Local energies for two electrons on a graph of six sites and nine bonds

The bonds ⟨ij⟩ are 1–2, 1–3, 2–4, 2–5, 2–6, 3–4, 3–5, 3–6, 5–6. An up and a down electron hop with amplitude −t, and have energy U on the same site and V on bonded sites. Enclose the lowest eigenvalue E₀ for
  (a) t = 3 on 5–6 and 1 elsewhere; U = −4; V = 0
  (b) t = 1; U = 6; V = −1
  (c) t = 3; U = 8; V = −1

Bounds are rounded outwards (lower ones down, upper ones up). Percentages come from the rounded numbers as printed.

(a) Let ψ depend on the particles' sites, in the order named. No off-diagonal element is positive, so by Perron–Frobenius some ground state is nonnegative and has every symmetry. Up to the site permutations (1 4), (2 3) and (5 6), and exchanging the electrons, the amplitudes (with their weights) are ψ₁ on [1,1] (2), ψ₂ on [1,2] (8), ψ₃ on [1,4] (2), ψ₄ on [1,5] (8), ψ₅ on [2,2] (2), ψ₆ on [2,3] (2), ψ₇ on [2,5] (8), ψ₈ on [5,5] (2), ψ₉ on [5,6] (2). The weight w counts the configurations that share an amplitude. H is symmetric for the squared norm Σ wψ², and ⟨H⟩ = Σ wψ(Hψ)/Σ wψ². On the amplitudes, H acts as
  (Hψ)₁ = −4ψ₁ − 4ψ₂
  (Hψ)₂ = −ψ₁ − ψ₃ − 2ψ₄ − ψ₅ − ψ₆
  (Hψ)₃ = −4ψ₂
  (Hψ)₄ = −2ψ₂ − 3ψ₄ − 2ψ₇
  (Hψ)₅ = −4ψ₂ − 4ψ₅ − 4ψ₇
  (Hψ)₆ = −4ψ₂ − 4ψ₇
  (Hψ)₇ = −2ψ₄ − ψ₅ − ψ₆ − 3ψ₇ − ψ₈ − ψ₉
  (Hψ)₈ = −4ψ₇ − 4ψ₈ − 6ψ₉
  (Hψ)₉ = −4ψ₇ − 6ψ₈
The row sums are −8, −6, −4, −7, −12, −8, −9, −14, −10, so E₀ ≥ −14 (Gershgorin).

For any positive ψ, the lowest level is a weighted average of the entry-by-entry ratios Hψ/ψ, as the overlap of ψ with that nonnegative ground state shows. So the least ratio is a lower bound (Barta), while ⟨H⟩ is an upper bound. ψ = (1, 1, 1, 1, 2, 2, 2, 5, 4) gives Hψ = (−8, −8, −4, −9, −20, −12, −21, −52, −38), with ratios −8, −8, −4, −9, −10, −6, −10.5, −10.4, −9.5. The least gives E₀ ≥ −21/2 = −10.5, and ⟨H⟩ = (−16 − 64 − 8 − 72 − 80 − 48 − 336 − 520 − 304)/(2 + 8 + 2 + 8 + 8 + 8 + 32 + 50 + 32) = −724/75 ≤ −9.6533.

ψ = (2, 2, 1, 3, 7, 4, 8, 20, 15) gives Hψ = (−16, −20, −8, −29, −68, −40, −76, −202, −152), with ratios of about −8, −10, −8, −9.67, −9.71, −10, −9.5, −10.1, −10.13. The least gives E₀ ≥ −152/15 ≥ −10.1334, and ⟨H⟩ = (−64 − 320 − 16 − 696 − 952 − 320 − 4864 − 8080 − 4560)/(8 + 32 + 2 + 72 + 98 + 32 + 512 + 800 + 450) = −9936/1003 ≤ −9.9062.

Hence −10.1334 ≤ E₀ ≤ −9.9062, a gap of 3.8% of the trial energy's depth below the best unsymmetrized configuration (at −4). Numerically (uncertified) E₀ ≈ −9.9243, so the lower bound has 92% of the slack.

(b) Now
  (Hψ)₁ = 6ψ₁ − 4ψ₂
  (Hψ)₂ = −ψ₁ − ψ₂ − ψ₃ − 2ψ₄ − ψ₅ − ψ₆
  (Hψ)₃ = −4ψ₂
  (Hψ)₄ = −2ψ₂ − ψ₄ − 2ψ₇
  (Hψ)₅ = −4ψ₂ + 6ψ₅ − 4ψ₇
  (Hψ)₆ = −4ψ₂ − 4ψ₇
  (Hψ)₇ = −2ψ₄ − ψ₅ − ψ₆ − 2ψ₇ − ψ₈ − ψ₉
  (Hψ)₈ = −4ψ₇ + 6ψ₈ − 2ψ₉
  (Hψ)₉ = −4ψ₇ − 2ψ₈ − ψ₉
The row sums are 2, −7, −4, −5, −2, −8, −8, 0, −7, so E₀ ≥ −8.

ψ = (1, 3, 2, 3, 3, 5, 5, 3, 5) gives Hψ = (−6, −20, −12, −19, −14, −32, −32, −12, −31), with ratios of about −6, −6.67, −6, −6.33, −4.67, −6.4, −6.4, −4, −6.2. The least gives E₀ ≥ −20/3 ≥ −6.6667, and ⟨H⟩ = (−12 − 480 − 48 − 456 − 84 − 320 − 1280 − 72 − 310)/(2 + 72 + 8 + 72 + 18 + 50 + 200 + 18 + 50) = −1531/245 ≤ −6.2489.

ψ = (4, 10, 7, 9, 8, 15, 14, 7, 13) gives Hψ = (−16, −62, −40, −57, −48, −96, −89, −40, −83), with ratios of about −4, −6.2, −5.71, −6.33, −6, −6.4, −6.36, −5.71, −6.38. The least gives E₀ ≥ −32/5 = −6.4, and ⟨H⟩ = (−128 − 4960 − 560 − 4104 − 768 − 2880 − 9968 − 560 − 2158)/(32 + 800 + 98 + 648 + 128 + 450 + 1568 + 98 + 338) ≤ −6.2706.

Hence −6.4 ≤ E₀ ≤ −6.2706, a gap of 2.5% of the trial energy's depth below the best unsymmetrized configuration (at −1). Numerically E₀ ≈ −6.2789, so the lower bound has 94% of the slack.

(c) Now
  (Hψ)₁ = 8ψ₁ − 12ψ₂
  (Hψ)₂ = −3ψ₁ − ψ₂ − 3ψ₃ − 6ψ₄ − 3ψ₅ − 3ψ₆
  (Hψ)₃ = −12ψ₂
  (Hψ)₄ = −6ψ₂ − 3ψ₄ − 6ψ₇
  (Hψ)₅ = −12ψ₂ + 8ψ₅ − 12ψ₇
  (Hψ)₆ = −12ψ₂ − 12ψ₇
  (Hψ)₇ = −6ψ₄ − 3ψ₅ − 3ψ₆ − 4ψ₇ − 3ψ₈ − 3ψ₉
  (Hψ)₈ = −12ψ₇ + 8ψ₈ − 6ψ₉
  (Hψ)₉ = −12ψ₇ − 6ψ₈ − ψ₉
The row sums are −4, −19, −12, −15, −16, −24, −22, −10, −19, so E₀ ≥ −24.

ψ = (2, 3, 2, 3, 3, 5, 4, 3, 4) gives Hψ = (−20, −57, −36, −51, −60, −84, −79, −48, −70), with ratios −10, −19, −18, −17, −20, −16.8, −19.75, −16, −17.5. The least gives E₀ ≥ −20, and ⟨H⟩ = (−80 − 1368 − 144 − 1224 − 360 − 840 − 2528 − 288 − 560)/(8 + 72 + 8 + 72 + 18 + 50 + 128 + 18 + 32) = −528/29 ≤ −18.2068.

ψ = (5, 11, 8, 10, 12, 17, 15, 10, 14) gives Hψ = (−92, −197, −132, −186, −216, −312, −279, −184, −254), with ratios of about −18.4, −17.91, −16.5, −18.6, −18, −18.35, −18.6, −18.4, −18.14. The least gives E₀ ≥ −93/5 = −18.6, and ⟨H⟩ = (−920 − 17336 − 2112 − 14880 − 5184 − 10608 − 33480 − 3680 − 7112)/(50 + 968 + 128 + 800 + 288 + 578 + 1800 + 200 + 392) ≤ −18.3151.

Hence −18.6 ≤ E₀ ≤ −18.3151, a gap of 1.6% of the trial energy's depth below the best unsymmetrized configuration (at −1). Numerically E₀ ≈ −18.3280, so the lower bound has 95% of the slack.